Weighted cluster bounds for the Hubbard model on the ruby lattice at n = 3/2

Spin-½ electrons move on an infinite two-dimensional lattice with sites A, B, C, D, E and F in each cell. Each cell's bonds, with the far end's cell offset in brackets, are of two types:
  α: A–B, A–F, B–C, C–D, D–E, E–F
  β: A–C(1,0), F–D(1,0), A–E(0,1), B–D(0,1), E–C(1,−1), F–B(1,−1)
Each site has four bonds.

  H = −Σ_bonds t T_ij + Σ_sites U d_i,

with T_ij = Σ_σ (c†_iσ c_jσ + h.c.), n_i = n_i↑ + n_i↓ and d_i = n_i↑ n_i↓. Here t = 1 and U = 2. There are n = 3/2 electrons per site, or 9 per cell, and e is the ground-state energy per site. How well do clusters of 2 to 8 sites, and stars, bound e from below?

Bounds are rounded outwards (lower ones down, upper ones up), and levels are rounded down unless marked “about”. Unless stated otherwise, gaps and percentages come from the printed numbers.

Single bonds. Sharing each site's terms equally among its bonds writes H − μ Σ n_i, with μ = 6, as a sum of two-site operators h.
  α, 6 per cell: h = −T_12 + 0.5(d_1 + d_2) − 1.5(n_1 + n_2). Its covalent and even ionic singlets form [[−3, −2], [−2, −2.5]]. With N = 0 to 4 electrons the lowest levels are 0, −2.5, −2.75 − 0.25√65 ≥ −4.7656, −5 and −5.
  β, 6 per cell: the same h as α.
A cell has ⟨Σ n_i⟩ = 9, so e ≥ [6 × (−5) + 6 × (−5) + 6 × 9]/6 = −1.0000.

Stars. Give each site its own terms, with μ = 2.8, and half of each of its bonds. Its neighbours then enter through a single orbital 2, with hopping ½√(Σt²).
  Σt² = 4 × 1², so h = −T_12 + 2 d_1 − 2.8 n_1, with lowest levels 0, −1.4 − 0.2√74 ≥ −3.1205, −4.8343, −3.2 − 0.2√29 ≥ −4.2771 and −3.6 for N = 0 to 4.
So e ≥ [6 × (−4.8343) + 2.8 × 9]/6 = −0.6343.

Upper bounds come from trial states. Uncorrelated sites, filled at random so as to minimize just the on-site terms, have energy 1. A Hartree–Fock state (local spins up to 0.05, a net spin of 0.05 per site) gives e ≤ −0.1001. Separate strips holding 11/12 of the bonds, in matrix-product states of bond dimension 120, give e ≤ −0.0712. A gap is the distance from a lower bound to −0.1001, relative to the energy 1 + 0.1001 = 1.1001 gained over the uncorrelated sites.

Anderson's clusters. Averaging a ground state over the lattice's symmetries keeps its energy and gives equivalent terms equal means. All sites are equivalent. So if a cluster operator h has the same total coefficient, for each type of term, as one cell of H − μ Σ n_i, then 6e − 9μ = ⟨h⟩, which is at least the lowest level λ of h over all sectors of particle number and Sᶻ. Each bound has its own best μ, and a cluster's means refer to a mixture of the lowest states of h with the right density. The table gives the lower bound on e when each total is shared equally, and when the shares are optimized. Sites are named by position, so B10 is site B of cell (1,0).
row | sites | shape | bonds | largest sector | equal weights | optimized | gap | seconds
(a) | A00 B00 D01 | path | 1α 1β | 9 | −1.0088 | −0.9020 | 73% | <0.1
(b) | A00 B00 D01 E01 | 4-ring | 2α 2β | 36 | −0.8927 | −0.8927 | 72% | <0.1
(c) | A00 B00 E01 C10 | triangle, one dangling site | 1α 3β | 36 | −0.9558 | −0.4364 | 31% | 0.2
(d) | A00 B00 D01 E01 C10 | triangle, 4-ring | 2α 4β | 100 | −0.5950 | −0.4231 | 29% | 0.2
(e) | A00 B00 F00 E01 C10 | triangle, two dangling sites | 2α 3β | 100 | −0.6565 | −0.4013 | 27% | 0.2
(f) | A01 F01 E02 B10 C11 D11 | two triangles, 4-ring | 2α 6β | 400 | −0.6543 | −0.4092 | 28% | 0.4
(g) | A00 B00 F00 D01 E01 C10 | triangle, 4-ring, one dangling site | 3α 4β | 400 | −0.5511 | −0.4011 | 27% | 0.8
(h) | A00 B00 F00 D01 E01 C10 D10 | triangle, two 4-rings | 4α 5β | 1225 | −0.5279 | −0.3986 | 27% | 2
(i) | A00 B00 F00 D01 E01 F01 C10 | triangle, 4-ring, two dangling sites | 4α 4β | 1225 | −0.5445 | −0.3766 | 25% | 1
(j) | A01 B01 E01 F01 E02 B10 C11 D11 | two triangles, 4-ring, two dangling sites | 4α 6β | 4900 | −0.4862 | −0.3008 | 18% | 12
With equal weights (f) loses to some smaller cluster. Optimized, (c) with 4 sites beats every equal-weight row. At equal size, optimized (e) beats (d), (g) beats (f) and (i) beats (h) despite having fewer bonds.

Number the sites as listed, from 1. Row (a) has bonds α 12, β 23. Its optimized weights, at μ = 5.4, round to
  h = −6 T_12 − 6 T_23 + 2.78 d_1 + 6.43 d_2 + 2.79 d_3 − 7.84 n_1 − 16.72 n_2 − 7.84 n_3.
With 0, 1, 2, … electrons the lowest levels are about 0.00, −21.86, −40.62, −48.01, −54.016, −54.007, −52.80. The proved minimum gives e ≥ [−54.0161 + 5.4 × 9]/6 ≥ −0.9027. A separate certificate, not shown, has less rounded coefficients, and its own minimum over all particle numbers gives −0.9020.

Row (e) has bonds α 12 13, β 14 15 45. Its optimized weights, at μ = 4.52, round to
  h = −6(T_12 + T_13)/2 − 4.06(T_14 + T_15)/2 − 1.94 T_45 + 7.55 d_1 + 4.45(d_2 + d_3)/2 − 13.9 n_1 − 9.33(n_2 + n_3)/2 − 3.89(n_4 + n_5)/2.
The levels are about 0.00, −16.14, −27.89, −32.35, −36.41, −40.08, −43.081, −43.086, −43.091, −43.094, −42.24. The proved minimum gives e ≥ [−43.0939 + 4.52 × 9]/6 ≥ −0.4024. A separate certificate with less rounded coefficients gives −0.4013.

Row (g) has bonds α 12 13 45, β 15 16 24 56. Its optimized weights, at μ = 4.51, round to
  h = −2.9 T_12 − 2.9 T_13 − 0.2 T_45 − 2.03 T_15 − 2.01 T_16 − 0.01 T_24 − 1.95 T_56 + 7.29 d_1 + 2.13 d_2 + 2.12 d_3 + 0.1 d_4 + 0.39 d_5 − 0.03 d_6 − 13.48 n_1 − 4.5 n_2 − 4.48 n_3 − 0.26 n_4 − 2.44 n_5 − 1.9 n_6.
The levels are about 0.00, −15.69, −27.17, −31.46, −35.65, −39.41, −42.33, −42.69, −43.000, −42.997, −42.993, −42.94, −42.12. The proved minimum gives e ≥ [−42.9998 + 4.51 × 9]/6 ≥ −0.4017. A separate certificate with less rounded coefficients gives −0.4011.

Row (i) has bonds α 12 13 45 56, β 15 17 24 57. In its certificate, at μ = 3.82, h is the sum over rows of the coefficient times the average of the operators.
operators | equal share | mean at equal shares (uncertified) | optimized coefficient, rounded
T_ij on α bonds, total −6:
  T_12, T_45 | 1/2 | 1.09 | −1.8
  T_13, T_56 | 1/2 | 0.90 | −4.2
T_ij on β bonds, total −6:
  T_15 | 1/4 | 0.46 | −2.58
  T_17, T_57 | 1/2 | 0.76 | −2.94
  T_24 | 1/4 | 0.67 | −0.48
d_i, total 12:
  d_1, d_5 | 2/7 | 0.35 | 7.8
  d_2, d_4 | 2/7 | 0.60 | 1.2
  d_3, d_6 | 2/7 | 0.73 | 2.29
  d_7 | 1/7 | 0.50 | 0.71
n_i, total −22.92:
  n_1, n_5 | 2/7 | 1.23 | −14.47
  n_2, n_4 | 2/7 | 1.57 | −1.72
  n_3, n_6 | 2/7 | 1.72 | −4.75
  n_7 | 1/7 | 1.46 | −1.98
The levels are about 0.00, −10.90, −20.55, −25.35, −29.61, −31.62, −33.33, −34.68, −35.84, −36.31, −36.636, −36.642, −36.49, −35.34, −33.84. The proved minimum gives e ≥ [−36.6425 + 3.82 × 9]/6 ≥ −0.3771. A separate certificate with less rounded coefficients gives −0.3766. Equal weights let ⟨n_3⟩ exceed ⟨n_1⟩ by 0.49, and the optimum brings both to about 1.50.

Reweighting (i) gains 0.1679, or 38% of its gap at equal weights. By the unrounded bounds of separate runs, reweighting only n_i gives 61% of that gain, only d_i gives 52% and only T_ij gives 13%. Reweighting all but n_i gives 80%, all but d_i gives 95% and all but T_ij gives 64%.

The gap 0.2765 of (i) splits among the terms of H by the difference of their uncertified means:
term | coefficient per site | mean in the bound | in the best trial state | part of the gap
T_ij on α bonds | −1 | 0.961 | 0.744 | 0.217
T_ij on β bonds | −1 | 0.496 | 0.476 | 0.020
d_i | 2 | 0.540 | 0.560 | 0.040

Result: −0.3008 ≤ e ≤ −0.1001, a gap of 18%. The lower bound comes from row (j), by a separate certificate that is not shown.